Casimir inequalities for a spin-(1, ½, 1, ½) Heisenberg strip with four sites, one triangle and two pendant spins per cell

Each cell n ∈ ℤ has spins aₙ, bₙ, cₙ and dₙ of lengths 1, ½, 1 and ½ (ħ = 1), and

H = Σₙ [aₙ·bₙ + aₙ·cₙ + cₙ·aₙ₊₁ + 2 aₙ·aₙ₊₁ + cₙ·dₙ].

Bound the ground-state energy per cell, e, in exact rationals by adding angular momenta.

Bounds and percentage ranges are rounded outwards (lower ends down, upper ends up), but a fraction's decimal after ≈ is rounded to the nearest. The gap and percentages come from the printed bounds.

Averaged over n, let x = ⟨aₙ·bₙ⟩, y = ⟨aₙ·cₙ + cₙ·aₙ₊₁⟩/2, z = ⟨aₙ·aₙ₊₁⟩ and u = ⟨cₙ·dₙ⟩, so that e = x + 2y + 2z + u. A block here is two groups of spins, with one coupling inside each and one between them. The pairs in a group of total length A add up to [A(A + 1) − Σs(s + 1)]/2, and groups of lengths A ≥ B have a scalar product in [−B(A + 1), AB]. A block's lowest level, averaged over its images under the lattice's symmetries, is a linear inequality on the means, and a linear program combines these.

Single bonds give x ≥ −1, y ≥ −2, z ≥ −2 and u ≥ −1, so e ≥ −1 − 4 − 4 − 1 = −10.

Blocks of three spins:
- With a₁ + a₂ of length 0, 1 or 2, c₁·(a₁ + a₂) + 2 a₁·a₂ is at least 0 − 4 = −4, −2 − 2 = −4 or −3 + 2 = −1, so y + z ≥ −2 (the last optimum had −4).
Then e = x + 2(y + z) + u ≥ −1 − 4 − 1 = −6. An optimal point is x = −1, y = −1, z = −1, u = −1. Such blocks of four, five or six gain nothing in x, y, z and u alone.

Bring in the uncoupled p = ⟨aₙ·dₙ + dₙ·aₙ₊₁⟩/2, which must cancel in the end:
- a₂·(a₁ + b₂ + a₃) ≥ −1×(5/2 + 1), so x + 2z ≥ −7/2.
- (a₁ + c₁ + d₁ + a₂)² ≥ 3/4 (spin ½ or more) puts its six pairs' sum at or above (3/4 − 3×2 − 3/4)/2, so 2y + z + u + 2p ≥ −3.
- With a₁ + a₂ of length 0, 1 or 2, −2 d₁·(a₁ + a₂) + a₁·a₂ is at least 0 − 2 = −2, −1 − 1 = −2 or −2 + 1 = −1, so z − 4p ≥ −2.
Then e = (3/4)x + (1/4)(x + 2z) + (2y + z + u + 2p) + (1/2)(z − 4p) ≥ −3/4 − 7/8 − 3 − 1 = −45/8 = −5.625. An optimal point is x = −1, y = −9/16, z = −5/4, u = −1, p = 3/16.

Bring in the uncoupled q = ⟨bₙ·cₙ + cₙ·bₙ₊₁⟩/2, r = ⟨bₙ·dₙ + dₙ·bₙ₊₁⟩/2 and t = ⟨aₙ·bₙ₊₁ + bₙ·aₙ₊₁⟩/2, which must cancel in the end:
- With b₁ + c₁ + d₁ + a₂ of length 0, 1, 2 or 3, 2 a₁·(b₁ + c₁ + d₁ + a₂) + b₁·c₁ + b₁·d₁ + b₁·a₂ + c₁·d₁ + c₁·a₂ + d₁·a₂ is at least 0 − 11/4 = −11/4, −4 − 7/4 = −23/4, −6 + 1/4 = −23/4 or −8 + 13/4 = −19/4, so 2x + 3y + 2z + u + 3p + q + r + t ≥ −23/4.
- With a₁ + c₁ + d₁ and b₁ + a₂ of lengths (½, ½), (½, 3/2), (3/2, ½), (3/2, 3/2), (5/2, ½) or (5/2, 3/2), 3 (b₁ + a₂)·(a₁ + c₁ + d₁) + 5 (a₁·c₁ + a₁·d₁ + c₁·d₁) + b₁·a₂ is at least −53/4, −53/4, −29/4, −53/4, 15/4 or −21/4, so 3x + 8y + 3z + 5u + 8p + 3q + 3r + t ≥ −53/4.
- With a₂ + b₂ of length ½ or 3/2, (a₁ + a₃)·(a₂ + b₂) + 2 a₂·b₂ is at least −3/2 − 2 = −7/2 or −9/2 + 1 = −7/2, so x + z + t ≥ −7/4.
- With c₁ + d₁ + a₂ of length ½, 3/2 or 5/2, −3 b₁·(c₁ + d₁ + a₂) + c₁·d₁ + c₁·a₂ + d₁·a₂ is at least −3/4 − 2 = −11/4, −9/4 − 1/2 = −11/4 or −15/4 + 2 = −7/4, so y + u + p − 3q − 3r − 3t ≥ −11/4.
Then e = (27/104)(2x + 3y + 2z + u + 3p + q + r + t) + (3/52)(3x + 8y + 3z + 5u + 8p + 3q + 3r + t) + (5/26)(x + 2z) + (3/26)(x + z + t) + (4/13)(2y + z + u + 2p) + (15/104)(y + u + p − 3q − 3r − 3t) + (1/2)(z − 4p) ≥ −621/416 − 159/208 − 35/52 − 21/104 − 12/13 − 165/416 − 1 = −567/104 ≈ −5.4519. An optimal point is x = −10/13, y = −101/208, z = −71/52, u = −51/52, p = 33/208, q = 203/832, r = −123/832, t = 5/13.

All two-group blocks of up to six among nine consecutive spins (ordered a₁, b₁, c₁, d₁, a₂, …), with 22 unknowns, give e ≥ −5.1306 from 17 inequalities, a separate certificate that is not printed. The uncoupled p, q, r and t were picked with hindsight, by trying subsets of the means in this program's certificate.

From above, take products of blocks in which two groups at full length are coupled to their least total spin. The projection theorem gives the moments, and a bond between blocks has their product. Periods of 1 and 2 cells were searched.
- Single spins, repeated every two cells: point a₁, c₁, b₂, c₂ up and b₁, d₁, a₂, d₂ down. Then x = −1/2, y = (2×1 − 2×1)/4 = 0, z = −1 and u = −1/2, so e ≤ −3.
- Pairs, repeated every two cells: couple c₁ with d₁ to total spin ½, pointing down, so that ⟨c₁·d₁⟩ = −1, ⟨cᶻ₁⟩ = −2/3 and ⟨dᶻ₁⟩ = 1/6; likewise c₂ with d₂, pointing up; point a₁, b₂ up and b₁, a₂ down. Then x = −1/2, y = (−2×2/3 + 2×2/3)/4 = 0, z = −1 and u = −1, so e ≤ −7/2 = −3.5.
- Up to five spins, repeated every two cells: couple a₁ + b₂ + c₂ (spin 5/2) with b₁ + a₂ (spin 3/2) to total spin 1, pointing up, so that, for example, ⟨b₁·b₂⟩ = −7/20, ⟨a₁·b₁⟩ = −7/10, ⟨a₁·a₂⟩ = −7/5, ⟨bᶻ₂⟩ = 7/20, ⟨aᶻ₁⟩ = 7/10, ⟨bᶻ₁⟩ = −1/4 and ⟨aᶻ₂⟩ = −1/2; couple c₁ with d₁ to total spin ½, pointing down, so that ⟨c₁·d₁⟩ = −1, ⟨cᶻ₁⟩ = −2/3 and ⟨dᶻ₁⟩ = 1/6; point d₂ down. Then x = −7/10, y = (−7/15 − 7/5 + 1/3 + 49/100)/4 = −313/1200, z = (−7/5 − 7/20)/2 = −7/8 and u = (−1 − 7/20)/2 = −27/40, so e ≤ −547/150 ≈ −3.6467.

Numerically, locally translation-invariant density matrices on 9 spins certify e ≥ −4.750 (2 s for the best cluster tried), and a matrix-product state of bond dimension 32 certifies e ≤ −4.533 (1 s). The gap between the rational bounds −5.1306 (from all two-group blocks) and −547/150 is 1.48, about 33% of |e| ≈ 4.533. By the numerical bounds, the rational lower bound's own error is 25 to 41% of that gap.

The matrix-product state has x = −0.695, y = −0.295, z = −1.137, u = −0.975, p = 0.114, q = 0.142, r = −0.067 and t = 0.393 (uncertified). Its excess over −567/104 is the sum of each inequality's slack times its multiplier:

inequality | slack | multiplier | product
2x + 3y + 2z + u + 3p + q + r + t ≥ −23/4 | 1.036 | 27/104 | 0.269
3x + 8y + 3z + 5u + 8p + 3q + 3r + t ≥ −53/4 | 2.049 | 3/52 | 0.118
x + 2z ≥ −7/2 | 0.531 | 5/26 | 0.102
x + z + t ≥ −7/4 | 0.311 | 3/26 | 0.036
2y + z + u + 2p ≥ −3 | 0.526 | 4/13 | 0.162
y + u + p − 3q − 3r − 3t ≥ −11/4 | 0.190 | 15/104 | 0.027
z − 4p ≥ −2 | 0.407 | 1/2 | 0.204

These products, from the rounded means, add up to 0.918.

With coupling J on the x, y and u bonds, e = Jx + 2Jy + 2z + Ju. Keep to coupled pairs. Other blocks then matter too:
- a₂·(a₁ + a₃) ≥ −1×(2 + 1), so z ≥ −3/2.
- With a₁ + a₂ of length 0, 1 or 2, 2 c₁·(a₁ + a₂) + a₁·a₂ is at least 0 − 2 = −2, −4 − 1 = −5 or −6 + 1 = −5, so 4y + z ≥ −5.
- c₁·(a₁ + d₁ + a₂) ≥ −1×(5/2 + 1), so 2y + u ≥ −7/2.

J | optimal x, y, z, u | e ≥
0 to 1/2 | −1/2, −1/2, −3/2, −1 | −3 − (5/2)J
1/2 to 1 | −1, −3/4, −5/4, −1 | −5/2 − (7/2)J
1 to 4 | −1, −1, −1, −1 | −2 − 4J
4 to 8 | −1, −5/4, 0, −1 | −(9/2)J